Free energy of a mixed-spin Heisenberg cluster of seven sites

Quantum spins a, b, d, e, g of size 1/2 and c, f of size 2 have H = ΣJ S·S′ = a·c + a·f + b·c + c·d + e·f + f·g + 3 (b·e + c·f + d·g). With ħ and Boltzmann's constant 1, bound F = −T ln Z at T = 8.

Bounds are rounded outwards (lower ones down, upper ones up), and the gaps between them come from the printed numbers.

There are 2⁵ × 5² = 800 states. With X = S(S + 1) = 3/4 and 6, the means mₙ of Hⁿ over them are m₁ = 0, m₂ = ΣJ²XX′/3 = (6×(3/4)×6 + 2×9×(3/4)² + 9×6²)/3 = 963/8 and, with one triangle, acf, m₃ = (2/3)ΣΠ(JX) − ΣJ³XX′/6 = (2/3)(81) − (8235/8)/6 = −1881/16. Exact integer traces give the next ones as 1094943/40, −2648985/32, 5093717901/640, −11667230379/256.

Adding angular momenta, a·(c + f) ≥ −5/2, c·(b + d) ≥ −3, 3 b·e ≥ −9/4, 3 c·f ≥ −18, 3 d·g ≥ −9/4 and f·(e + g) ≥ −3, so H ≥ −31. Parallel spins give the ceiling 39/2.

Z/800 is the mean over the spectrum of φ(x) = exp(−(1/8)x), whose derivatives alternate in sign. A Gauss, Radau or Lobatto rule replaces the spectrum by a few weighted nodes with the same first K moments. It fixes none, one or both of those two ends as nodes, and the others are the roots of an orthogonal polynomial. By Hermite's remainder it overestimates Z if it has a node at −31, and otherwise underestimates it.
K = 2: Radau gives (963/8651) φ(−31) + 0.8887 φ(963/248) ≈ 5.3635 + 0.5470, so F ≥ −67.691.
   Radau gives (338/445) φ(−321/52) + (107/445) φ(39/2) ≈ 1.6431 + 0.0210, so F ≤ −57.551.
K = 3: Lobatto gives 0.0483840 φ(−31) + 0.771214 φ(−2.6166) + 0.180402 φ(39/2) ≈ 2.331 + 1.070 + 0.016, so F ≥ −63.307.
   Gauss, from the roots of 856x² + 836x − 103041, gives 0.4778 φ(−11.47) + 0.5222 φ(10.49) ≈ 2.0041 + 0.1407, so F ≤ −59.581.
K = 4: Radau, from the roots of x² − 3.08122x − 104.618, gives 0.0165531 φ(−31) + 0.540157 φ(−8.80306) + 0.443290 φ(11.8843) ≈ 0.798 + 1.623 + 0.100, so F ≥ −60.875.
   Radau, from the roots of x² + 8.3925x − 74.596, gives 0.353084 φ(−13.7986) + 0.5494 φ(5.406) + 0.09755 φ(39/2) ≈ 1.9813 + 0.2795 + 0.0085, so F ≤ −60.032.
K = 5: Lobatto, from the roots of x² + 4.1623x − 85.665, gives 0.007784 φ(−31) + 0.423585 φ(−11.5678) + 0.49172 φ(7.4055) + 0.07691 φ(39/2) ≈ 0.3751 + 1.7985 + 0.1948 + 0.0067, so F ≥ −60.398.
   Gauss, from the roots of x³ + 3.281106x² − 224.1980x − 277.4006, gives 0.2294303 φ(−16.12095) + 0.4669467 φ(−1.223562) + 0.30362 φ(14.063) ≈ 1.72110 + 0.54411 + 0.05235, so F ≤ −60.201.
K = 6: Radau, from the roots of x³ − 1.75032x² − 208.695x + 248.978, gives 0.003203 φ(−31) + 0.299208 φ(−14.1915) + 0.43837 φ(1.1892) + 0.2592 φ(14.75) ≈ 0.1543 + 1.7635 + 0.3778 + 0.0410, so F ≥ −60.267.
   Radau, from the roots of x³ + 11.896x² − 151.89x − 920.07, gives 0.16128 φ(−17.562) + 0.4180 φ(−4.940) + 0.3718 φ(10.61) + 0.04895 φ(39/2) ≈ 1.4487 + 0.7751 + 0.0987 + 0.0043, so F ≤ −60.232.

Twenty traces took 0.2 s. Gaps are relative to −T ln 800 − F, which is 6.77 at the last row's midpoint.
K | F ≥ | F ≤ | gap
6 | −60.267 | −60.232 | 0.52%
7 | −60.2465 | −60.2405 | 0.089%
8 | −60.24293 | −60.24200 | 0.014%
9 | −60.24233 | −60.24220 | 0.0019%
10 | −60.242258 | −60.242241 | 0.00025%
11 | −60.2422475 | −60.2422456 | 2.8×10⁻⁵%
For the lower bound at K = 6, the bond-by-bond floor −63/2 gives −60.268, and the floor −24.53 from a certified diagonalization gives −60.255.

The susceptibility has χT = tr M²e^(−H/T)/Z, with M = ΣSᶻ. The same rules bound that trace, on the spectrum weighted by M², and it is divided by the opposite bound on Z. The mean of M² over all states is ΣX/3 = 21/4, that of M²H is (2/9)ΣJXX′ = 123/4, and higher powers of H give 21659/32, 2202927/320, 4938669/32, 1155326793/640. With K = 12:
T | F ≥ | F ≤ | χT ≥ | χT ≤
32 | −215.788 | −215.787 | 4.328 | 4.329
16 | −110.635 | −110.634 | 3.541 | 3.542
8 | −60.243 | −60.242 | 2.470 | 2.471
4 | −37.616 | −37.615 | 1.543 | 1.545
2 | −28.61 | −28.51 | 0.84 | 0.96